Local energies of the spin-1 Ising bond-alternating chain with a field along x

Each cell n ∈ ℤ has spins aₙ and bₙ of length 1 (ħ = 1), and

H = Σₙ [−aᶻₙbᶻₙ + 0.5 bᶻₙaᶻₙ₊₁ − aˣₙ − bˣₙ].

Bound the ground-state energy per cell, e, by Barta's inequality with Jastrow functions.

Bounds are rounded outwards (lower ones down, upper ones and ⟨H⟩ up), but a fraction's decimal after ≈ is rounded to the nearest. Gaps come from the printed bounds.

No off-diagonal element in the z basis is positive. The ground state is then nonnegative, so for any ψ > 0, e is an average of the local energy Hψ/ψ per cell over configurations, and at least its minimum. For spins of length s and z component m, put ψ = φ Π √binomial(2s, s + m). A step from m to m ± 1 then contributes s ∓ m in place of a square root. A pattern lists the sites in the order a₁, b₁, a₂, … and repeats. In patterns, +, 0 and − are m = 1, 0 and −1.

For φ = 1 the local energy is −2.5 on ++, −2 on +0, −1.5 on +−, −2.25 on +++0, −2.75 on ++0− and −3.5 on ++−−, and a search of all patterns finds nothing lower than −3.5.

For φ = Πₙ u^((aᶻₙ)² + (bᶻₙ)²), lowering aᶻₙ multiplies φ by u^(−2aᶻₙ + 1); lowering bᶻₙ, by u^(−2bᶻₙ + 1) (with the values before the move).

pattern | local energy | at u = 7/5
++ | −0.5 − 2u⁻¹ | −1.9286
+0 | −u⁻¹ − u | −2.1143
+− | 0.5 − 2u⁻¹ | −0.9286
00 | −2u | −2.8000
++00 | −0.5 − u⁻¹ − u | −2.6143
++−− | −1.5 − 2u⁻¹ | −2.9286

Each piece of the local energy depends on at most two consecutive spins, so a configuration is a path through overlapping words, and the lowest is a cycle. The table shows a few, including the lowest from a search of them all, the pattern ++−−, so e ≥ −41/14 ≈ −2.9286.

For φ = Πₙ u^((aᶻₙ)² + (bᶻₙ)²) v^(aᶻₙbᶻₙ) w^(bᶻₙaᶻₙ₊₁), lowering aᶻₙ multiplies φ by u^(−2aᶻₙ + 1) v^(−bᶻₙ) w^(−bᶻₙ₋₁); lowering bᶻₙ, by u^(−2bᶻₙ + 1) v^(−aᶻₙ) w^(−aᶻₙ₊₁).

pattern | local energy | at u = 7/6, v = 3/2, w = 3/4
++ | −0.5 − 2u⁻¹v⁻¹w⁻¹ | −2.0238
+0 | −u⁻¹ − 0.5(uv⁻¹w⁻¹ + uvw) | −2.0319
+− | 0.5 − 2u⁻¹vw | −1.4286
00 | −2u | −2.3333
++−− | −1.5 − 2u⁻¹v⁻¹w | −2.3571
+0−0 | −u⁻¹ − 0.5(uv⁻¹w + uvw⁻¹) | −2.3155
++0−−0 | −1/6 − (2/3)(u⁻¹v⁻¹ + u⁻¹w⁻¹) − (1/3)(uv⁻¹w + uvw⁻¹) | −2.2817

With words of three spins, the search finds no cycle below the pattern ++−−, so e ≥ −33/14 ≈ −2.3571.

A matrix-product state of bond dimension 32 gives e ≤ −2.210. Each row below optimizes one factor for every product of z components of its type and of even degree. Distances count places in the order above. The factors printed above were simplified, so a row of the same type can do better. A gap is the distance to −2.210 as a fraction of |e| ≈ 2.210.

products | factors | e ≥ | gap | some lowest patterns | ⟨H⟩ in ψ | time
one site | 2 | −2.88601 | 31% | 00, ++−− | −1.872 | 0.01 s
pairs, distance ≤ 1 | 4 | −2.337 | 5.7% | 00, ++−−, +0−0 | −2.179 | 0.01 s
pairs, distance ≤ 2 | 6 | −2.299 | 4.0% | 00, ++00, ++−− | −2.192 | 0.01 s
pairs, distance ≤ 3 | 8 | −2.290 | 3.6% | ++, ++00, ++−0 | −2.197 | 0.08 s
pairs, distance ≤ 4 | 10 | −2.274 | 2.9% | ++++0+−−−−, ++++−0−−−−, ++++−−−−+0 | not computed | 0.3 s
degree ≤ 4, distance ≤ 1 | 6 | −2.329 | 5.4% | 00, ++−−, +0−0 | −2.187 | 0.02 s
degree ≤ 4, distance ≤ 2 | 16 | −2.260 | 2.3% | 00, ++00, ++−− | −2.2037 | 0.04 s

So local energies and that state give −2.260 ≤ e ≤ −2.210. The lower bound comes from the optimized factors of the row “degree ≤ 4, distance ≤ 2”, by a separate certificate that is not printed. For comparison, locally translation-invariant density matrices on four spins give e ≥ −2.237 (0.06 s), a gap of 0.027, which is 1.9 times narrower than the 0.050 of local energies. Altogether, with those density matrices, −2.237 ≤ e ≤ −2.210.